Density-matrix bounds for H₂PCl as the P–Cl bond stretches, (6e, 6o)

The model geometry is Cs, with these bond lengths in Å: P–Cl 2.08; each P–H 1.43. Angles: H1–P–H2 92°, H1–P–Cl 97°. From there P–Cl is set to r = 1.8, 2.08, 2.5, 3, 3.5, 4.2 and 5.2 Å, the pieces moving rigidly. At each point H is the Coulomb Hamiltonian of 6 electrons in the 6 natural orbitals of a ¹A′ CASSCF/cc-pVDZ solution, with 14 inner orbitals (11 a′, 3 a″) kept full. This finite model is defined by its integrals in double precision, and its lower bounds say nothing about the continuum.

Orbitals at 2.08 Å (Cs labels; main atomic weights):
1 (a′): σ(P–H); P 3p 45%, H 1s 37%
2 (a′): σ(P–Cl); Cl 3p 63%, P 3p 27%
3 (a″): σ(P–H); H 1s 53%, P 3p 44%
4 (a′): σ*(P–Cl, P–H); P 3p 30%, H 1s 26%, Cl 3p 18%
5 (a″): σ*(P–H); P 3p 48%, H 1s 46%
6 (a′): σ*(P–Cl, P–H); P 3p 48%, H 1s 25%, non-valence 13%

E(r) is H's lowest singlet eigenvalue, in millihartree (mEh) from −801.413 hartree. The correlation energy will mean its depth below the restricted Hartree–Fock solution of H that is reached from Φ, the closed-shell determinant of these orbitals with most weight in that state. How do the lower bounds hold up along this path, and do MP2 or coupled cluster fall below them?

Energy bounds are rounded outwards (lower ones down, upper ones up), and MP2, CCSD and CCSD(T) energies towards E. The bounds' gaps, and the percentages that follow, come from the printed numbers.

⟨H⟩ is linear in the one- and two-electron density matrices (the moments), so its minimum under conditions that every state obeys is a lower bound, here certified in interval arithmetic. The minimizing moments are called the optimum. With annihilators a, occupations n = a†a and their total N, ⟨B†B⟩ ≥ 0 for any linear combination B of monomials aa (D), a†a† (Q) or a†a (G). For aaa (T1) or a†aa (T2), the three-electron terms cancel in ⟨B†B + BB†⟩ ≥ 0. The moments are spin-invariant, and obey the sum rules ⟨X(N − 6)⟩ = ⟨XS_z⟩ = 0 for X = 1 or a†a.

Full CI gives the trial state Ψ (¹A′), which is numerically exact, so the gaps below are the lower bounds' own slack.
r | natural occupations | weight of Φ | correlation energy | E ≤
1.8 Å | 1.99 1.98 1.98 0.02 0.02 0.01 | 0.97 | 40.0 | 4.579
2.08 Å | 1.98 1.98 1.97 0.03 0.02 0.02 | 0.97 | 45.0 | −45.198
2.5 Å | 1.98 1.97 1.93 0.08 0.02 0.02 | 0.94 | 55.9 | −24.581
3 Å | 1.98 1.97 1.76 0.24 0.02 0.02 | 0.86 | 78.3 | 15.262
3.5 Å | 1.98 1.97 1.47 0.53 0.02 0.02 | 0.72 | 113 | 36.864
4.2 Å | 1.98 1.97 1.17 0.83 0.03 0.02 | 0.57 | 155 | 44.972
5.2 Å | 1.98 1.97 1.03 0.97 0.03 0.02 | 0.50 | 188 | 46.307

Lower bounds, with each gap as a share of the correlation energy:
r | DQ | DQG | DQG+T1 | DQG+T1+T2
1.8 Å | −42.6 (118%) | 2.898 (4.2%) | 4.427 (0.38%) | 4.572 (0.018%)
2.08 Å | −102.6 (128%) | −47.53 (5.2%) | −45.449 (0.56%) | −45.211 (0.029%)
2.5 Å | −79.8 (99%) | −27.50 (5.2%) | −24.897 (0.57%) | −24.599 (0.032%)
3 Å | −37.9 (68%) | 11.98 (4.2%) | 14.925 (0.43%) | 15.241 (0.027%)
3.5 Å | −17.9 (48%) | 33.74 (2.8%) | 36.480 (0.34%) | 36.850 (0.012%)
4.2 Å | −12.1 (37%) | 42.45 (1.6%) | 44.668 (0.20%) | 44.965 (0.0045%)
5.2 Å | −13.4 (32%) | 44.05 (1.2%) | 46.083 (0.12%) | 46.302 (0.0027%)
mean seconds | 0.09 | 0.2 | 0.3 | 1.0

Next is the DQG optimum, uncertified. An eigenvalue is the least value of a condition's mean square over B with coefficients of norm 1 (– if above −10⁻⁵).
r | DQG gap | largest difference from Ψ's occupations | T1 eigenvalue | T2 eigenvalue | gap closed by T1
1.8 Å | 1.681 | 0.0022 | −0.0022 | −0.0032 | 91%
2.08 Å | 2.332 | 0.0029 | −0.0030 | −0.0042 | 89%
2.5 Å | 2.919 | 0.0031 | −0.0041 | −0.0060 | 89%
3 Å | 3.282 | 0.0036 | −0.0051 | −0.0082 | 90%
3.5 Å | 3.124 | 0.0079 | −0.0055 | −0.0088 | 88%
4.2 Å | 2.522 | 0.013 | −0.0058 | −0.0092 | 88%
5.2 Å | 2.257 | 0.0056 | −0.0061 | −0.0095 | 90%

At 2.08 Å, Ψ has the leading weights |222000⟩ 0.966, |121110⟩ 0.0051, |220020⟩ 0.0049 (digits are occupations of that point's natural orbitals, in order). The DQG optimum violates T2, for example on orbitals 1 [σ(P–H)], 2 [σ(P–Cl)], 3 [σ(P–H)], 5 [σ*(P–H)] and 6 [σ*(P–Cl, P–H)]. Take B₁ = a†₂↓a₆↑a₃↑, B₂ = a†₁↓a₅↑a₂↑ and B₃ = a†₂↓a₅↑a₂↑, with {B₁†, B₂} = 0 (braces are anticommutators).
rounded mean of | Ψ | DQG
{B₁†, B₁} = (1−n₂↓)n₃↑n₆↑ + n₂↓(1−n₃↑)(1−n₆↑) = n₂↓ − n₂↓n₃↑ − n₂↓n₆↑ + n₃↑n₆↑ | 0.0140 | 0.0132
{B₂†, B₂} = (1−n₁↓)n₂↑n₅↑ + n₁↓(1−n₂↑)(1−n₅↑) | 0.0128 | 0.0109
{B₃†, B₃} = n₂↑(1−n₂↓)n₅↑ + (1−n₂↑)n₂↓(1−n₅↑) | 0.0026 | 0.0013
{B₁†, B₃} = [(1−n₂↓) + n₂↓]a†₃↑a†₆↑a₅↑a₂↑ = a†₃↑a†₆↑a₅↑a₂↑ | 0.0036 | 0.0043
{B₂†, B₃} = −[n₂↑n₅↑ − (1−n₂↑)(1−n₅↑)]a†₂↓a₁↓ = (1 − n₂↑ − n₅↑)a†₂↓a₁↓ | 0.0036 | 0.0032
For B = B₁ + B₂ − 3B₃, the last column gives ⟨B†B + BB†⟩ = 0.0132 + 0.0109 + 9×0.0013 − 6×0.0043 − 6×0.0032 = −0.0092, against 0.0070 in Ψ. Alone, this 3×3 block gives E ≥ −47.48, closing 2.1% of the gap.

That optimum also violates T1, for example on orbitals 1 [σ(P–H)], 2 [σ(P–Cl)], 3 [σ(P–H)], 4 [σ*(P–Cl, P–H)] and 5 [σ*(P–H)]. Take B₁ = a₅↓a₃↑a₂↑ and B₂ = a₄↓a₂↑a₁↑.
rounded mean of | Ψ | DQG
{B₁†, B₁} = n₂↑n₃↑n₅↓ + (1−n₂↑)(1−n₃↑)(1−n₅↓) = 1 − n₂↑ − n₃↑ − n₅↓ + n₂↑n₃↑ + n₂↑n₅↓ + n₃↑n₅↓ | 0.0033 | 0.0036
{B₂†, B₂} = n₁↑n₂↑n₄↓ + (1−n₁↑)(1−n₂↑)(1−n₄↓) | 0.0029 | 0.0006
{B₁†, B₂} = −[n₂↑ + (1−n₂↑)]a†₃↑a†₅↓a₄↓a₁↑ = −a†₃↑a†₅↓a₄↓a₁↑ | 0.0029 | 0.0024
In the last column the cross term's size exceeds the Cauchy–Schwarz limit √(0.0036×0.0006) = 0.0015. For B = B₁ − 2B₂, ⟨B†B + BB†⟩ = 0.0036 + 4×0.0006 − 4×0.0024 = −0.0036, against 0.0033 in Ψ. Alone, this 2×2 block gives E ≥ −47.50, closing 1.3% of the gap.

At 3 Å, where the DQG gap is largest in mEh, Ψ has the leading weights |222000⟩ 0.858, |220200⟩ 0.117, |112011⟩ 0.0088. The DQG optimum violates T2, for example on orbitals 1 [σ(P–H)], 3 [σ(P–Cl)], 4 [σ*(P–Cl)] and 6 [σ*(P–H)]. Take B₁ = a†₁↓a₃↓a₃↑ and B₂ = a†₆↑a₄↑a₃↑.
rounded mean of | Ψ | DQG
{B₁†, B₁} = (1−n₁↓)n₃↑n₃↓ + n₁↓(1−n₃↑)(1−n₃↓) = n₁↓ − n₁↓n₃↑ − n₁↓n₃↓ + n₃↑n₃↓ | 0.1273 | 0.1259
{B₂†, B₂} = n₃↑n₄↑(1−n₆↑) + (1−n₃↑)(1−n₄↑)n₆↑ | 0.0009 | −0.0006
{B₁†, B₂} = [n₃↑ + (1−n₃↑)]a†₃↓a†₆↑a₄↑a₁↓ = a†₃↓a†₆↑a₄↑a₁↓ | −0.0073 | −0.0155
The last column's −0.0006 for B₂ is already impossible, and the cross term makes it worse. For B = B₁ + 5B₂, ⟨B†B + BB†⟩ = 0.1259 − 25×0.0006 − 10×0.0155 = −0.0441, against 0.0768 in Ψ. Alone, this 2×2 block gives E ≥ 12.23, closing 7.6% of the gap.

That optimum also violates T1, for example on orbitals 1 [σ(P–H)], 3 [σ(P–Cl)], 4 [σ*(P–Cl)] and 6 [σ*(P–H)]. Take B₁ = a₆↑a₃↓a₃↑ and B₂ = a₄↑a₃↑a₁↓.
rounded mean of | Ψ | DQG
{B₁†, B₁} = n₃↑n₃↓n₆↑ + (1−n₃↑)(1−n₃↓)(1−n₆↑) = 1 − n₃↑ − n₃↓ − n₆↑ + n₃↑n₃↓ + n₃↑n₆↑ + n₃↓n₆↑ | 0.1281 | 0.1259
{B₂†, B₂} = n₁↓n₃↑n₄↑ + (1−n₁↓)(1−n₃↑)(1−n₄↑) | 0.0008 | 0.0001
{B₁†, B₂} = −[n₃↑ + (1−n₃↑)]a†₃↓a†₆↑a₄↑a₁↓ = −a†₃↓a†₆↑a₄↑a₁↓ | 0.0073 | 0.0155
In the last column the cross term's size exceeds the Cauchy–Schwarz limit √(0.1259×0.0001) = 0.0035. For B = B₁ − 6B₂, ⟨B†B + BB†⟩ = 0.1259 + 36×0.0001 − 12×0.0155 = −0.0565, against 0.0693 in Ψ. Alone, this 2×2 block gives E ≥ 12.13, closing 4.6% of the gap.

At 5.2 Å, Ψ has the leading weights |222000⟩ 0.501, |220200⟩ 0.473, |112011⟩ 0.0052. The DQG optimum violates T2, for example on orbitals 1 [σ(P–H)], 3 [σ(P–Cl)], 4 [σ*(P–Cl)] and 6 [σ*(P–H)]. Take B₁ = a†₁↓a₃↓a₃↑ and B₂ = a†₆↑a₄↑a₃↑.
rounded mean of | Ψ | DQG
{B₁†, B₁} = (1−n₁↓)n₃↑n₃↓ + n₁↓(1−n₃↑)(1−n₃↓) = n₁↓ − n₁↓n₃↑ − n₁↓n₃↓ + n₃↑n₃↓ | 0.4841 | 0.4825
{B₂†, B₂} = n₃↑n₄↑(1−n₆↑) + (1−n₃↑)(1−n₄↑)n₆↑ | 0.0015 | −0.0007
{B₁†, B₂} = [n₃↑ + (1−n₃↑)]a†₃↓a†₆↑a₄↑a₁↓ = a†₃↓a†₆↑a₄↑a₁↓ | 0.0174 | 0.0343
The last column's −0.0007 for B₂ is already impossible, and the cross term makes it worse. For B = B₁ − 9B₂, ⟨B†B + BB†⟩ = 0.4825 − 81×0.0007 − 18×0.0343 = −0.1916, against 0.2924 in Ψ. Alone, this 2×2 block, the better of two tried, gives E ≥ 44.308, closing 11% of the gap.

MP2, CCSD (iterated from the CISD amplitudes) and CCSD(T) are floating-point values for the same H, on the restricted Hartree–Fock solution that Φ relaxes to. A value below a lower bound is marked with the first rung that shows it. Unmarked values lie above E.
r | HOMO–LUMO gap (hartree) | MP2 | CCSD | CCSD(T)
1.8 Å | 0.98 | 18.0 | 4.600 | 4.587
2.08 Å | 0.83 | −29.8 | −45.146 | −45.181
2.5 Å | 0.54 | −3.3 | −24.448 | −24.549
3 Å | 0.34 | 49.2 | 15.52 | 15.236 < DQG+T1+T2
3.5 Å | 0.24 | 89.0 | 37.15 | 36.39 < DQG+T1
4.2 Å | 0.16 | 110.6 | 45.039 | 43.20 < DQG+T1
5.2 Å | 0.11 | 95.9 | 46.111 < DQG+T1+T2 | 43.4 < DQG
CCSD(T) is below this H's exact energy at 3 Å, 3.5 Å, 4.2 Å and 5.2 Å, at 5.2 Å by at least 46.302 − 43.4 = 2.902 mEh (1.5% of the correlation energy). CCSD is below this H's exact energy at 5.2 Å, by at least 46.302 − 46.111 = 0.191 mEh (0.10% of the correlation energy).

One point's lower bound and another's upper bound enclose E(5.2 Å) − E(2.08 Å), which the trial energies put at 91.505.
conditions | at least | at most | width over that
DQG | 44.05 − (−45.198) = 89.248 | 46.307 − (−47.53) = 93.837 | 5.0%
DQG+T1 | 46.083 − (−45.198) = 91.281 | 46.307 − (−45.449) = 91.756 | 0.52%
DQG+T1+T2 | 46.302 − (−45.198) = 91.5 | 46.307 − (−45.211) = 91.518 | 0.020%
DQG proves that 2.08 Å is the lowest of these points in this orbital space, whereas DQ cannot rule out 2.5 Å.